Two-sided bounds for a Dirac particle in a logarithmically softened charge

In the continuum in two dimensions (ħ = c = 1, unit mass), the radial Dirac equations are G′ + κG/r = (1 + E − V)F and F′ − κF/r = (1 − E + V)G, with V = −0.2 ln(1 + 1/r). Bound the lowest level above −1 for κ = −1/2 and κ = −3/2. Errors are relative to the binding energy 1 − E.

Bounds are rounded outwards (lower ones down, upper ones up). Errors come from the printed numbers.

Eliminating F shows that Q = ∫[(G′ + κG/r)²/(1 + E − V) + (1 − E + V)G²] dr vanishes on an eigenfunction. Its denominator is positive for E > −1, as V ≤ 0. Completing the square with any guess y(r) for −F/G gives Q ≥ ∫(1 + y²)(L − E)G² dr, where L = V + (1 − y² + y′ − 2κy/r)/(1 + y²). So E ≥ inf L. Since Q falls as E rises, any G with Q < 0 at a trial energy under 1 puts a level below it (Talman's minimax). Averages are taken in G². From a simple start, and with coefficients from convex optimization, each step adds the term that does best and can be rounded and proved in interval arithmetic, with near ties going to the shorter formula. A few of the others, picked by rank, are compared with it, using unrounded and uncertified optima. The tables give L at a few radii, the lower bound's error, and the time to round and prove it. Errors are measured from the middle of a validated node count's interval.

Take κ = −1/2. As V ≥ −0.2/r, E ≥ √(1 − (0.2/0.5)²) ≥ 0.9165 (114%).
1. With y = 0.13, L = V + (0.9831 + 0.13/r)/1.0169 ≥ 0.9494, tightest at r ≈ 1.8.
2. Adding r/(1 + r) removes 94% of the error. That gain would be 90% as large with 1/(0.5 + r) and 46% with r/(100 + r²). With y = 0.04 + 0.1017r/(1 + r), y′ + y/r = 0.04/r + 0.1017(2 + r)/(1 + r)² and L ≥ 0.96023, tightest at r ≈ 0.84 and 5.2.
3. Adding 1/(0.2 + r) removes 85% of the error. That gain would be 73% as large with r/√(0.25 + r²) and 7.4% with e^(−0.2r). With y = 0.047 + 0.0927r/(1 + r) − 0.00845/(0.2 + r), y′ + y/r = 0.047/r + 0.0927(2 + r)/(1 + r)² − 0.04225/(r(1 + 5r)²) and L ≥ 0.96086, tightest at r ≈ 3.3.
4. Adding e^(−r) removes 76% of the error. That gain would be 99% as large with r e^(−0.5r) and 57% with 1/(2 + r). With y = 0.0442 + 0.09627r/(1 + r) − 0.00853/(0.2 + r) + 0.00297e^(−r), y′ + y/r = 0.0442/r + 0.09627(2 + r)/(1 + r)² − 0.04265/(r(1 + 5r)²) + 0.00297(1/r − 1)e^(−r) and L ≥ 0.960942, tightest at r ≈ 1.6 and 5.1.
A node count gives 0.9609675 < E < 0.9609676.
step | L(0.3) | L(1.5) | L(3.5) | L(6.8) | L(10) | error | time
1 | 1.0996 | 0.9498 | 0.9530 | 0.9581 | 0.9605 | 30% | 20 ms
2 | 0.96936 | 0.96040 | 0.96027 | 0.96025 | 0.96030 | 1.9% | 70 ms
3 | 0.96105 | 0.96102 | 0.96086 | 0.96100 | 0.96114 | 0.28% | 0.2 s
4 | 0.961478 | 0.960943 | 0.960947 | 0.960950 | 0.960985 | 0.065% | 0.3 s
G = √r e^(−0.23r) has ⟨V⟩ ≈ −0.0647334 and ⟨0.23²/(1.9614 − V)⟩ ≈ 0.0261263, whose sum is below −0.0386, so E ≤ 0.9614 (1.1%). G = √r e^(−0.244√(r² + 0.64)) has ⟨V⟩ ≈ −0.06507788 and ⟨(0.244r/√(0.64 + r²))²/(1.96102 − V)⟩ ≈ 0.02609736, whose sum is below −0.03898, so E ≤ 0.96102 (0.13%). The Schrödinger equation gives about 0.961143, rest mass included, which these bounds exclude even without the node count.

Take κ = −3/2. As V ≥ −0.2/r, E ≥ √(1 − (0.2/1.5)²) ≥ 0.99107 (12%).
1. With y = 0.062, L = V + (0.996156 + 0.186/r)/1.003844 ≥ 0.99177, tightest at r ≈ 13.
2. Adding r/(4 + r²) removes 91% of the error. That gain would be 97% as large with r/(2 + r). With y = 0.0632 − 0.0369r/(4 + r²), y′ + 3y/r = 0.1896/r − 0.0738(8 + r²)/(4 + r²)² and L ≥ 0.991996, tightest at r ≈ 4.1 and 17.
3. Adding 1/(0.5 + r) removes 69% of the error. That gain would be 71% as large with r/(0.25 + r²). With y = 0.06315 − 0.01r/(4 + r²) − 0.02905/(0.5 + r), y′ + 3y/r = 0.18945/r − 0.02(8 + r²)/(4 + r²)² − 0.0581(3 + 4r)/(r(1 + 2r)²) and L ≥ 0.9920116, tightest at r ≈ 14.
A node count gives 0.992018507 < E < 0.992018508.
step | L(3) | L(8.5) | L(15) | L(25) | L(40) | error | time
1 | 0.99657 | 0.99189 | 0.99179 | 0.99191 | 0.99204 | 3.1% | 20 ms
2 | 0.992111 | 0.992010 | 0.991997 | 0.992000 | 0.992010 | 0.28% | 0.1 s
3 | 0.9920150 | 0.9920205 | 0.9920117 | 0.9920179 | 0.9920273 | 0.087% | 0.3 s
G = r^(3/2) e^(−0.12r) has ⟨V⟩ ≈ −0.015150863 and ⟨0.12²/(1.9920236 − V)⟩ ≈ 0.007174424, whose sum is below −0.0079764, so E ≤ 0.9920236 (0.064%). G = r^1.55 e^(−0.125r) has ⟨V⟩ ≈ −0.0152768034 and ⟨(0.05/r − 0.125)²/(1.99201869 − V)⟩ ≈ 0.0072954911, whose sum is below −0.00798131, so E ≤ 0.99201869 (0.0023%).

Without the node counts, the best bounds above put E(−3/2) − E(−1/2) between 0.030991 and 0.031077.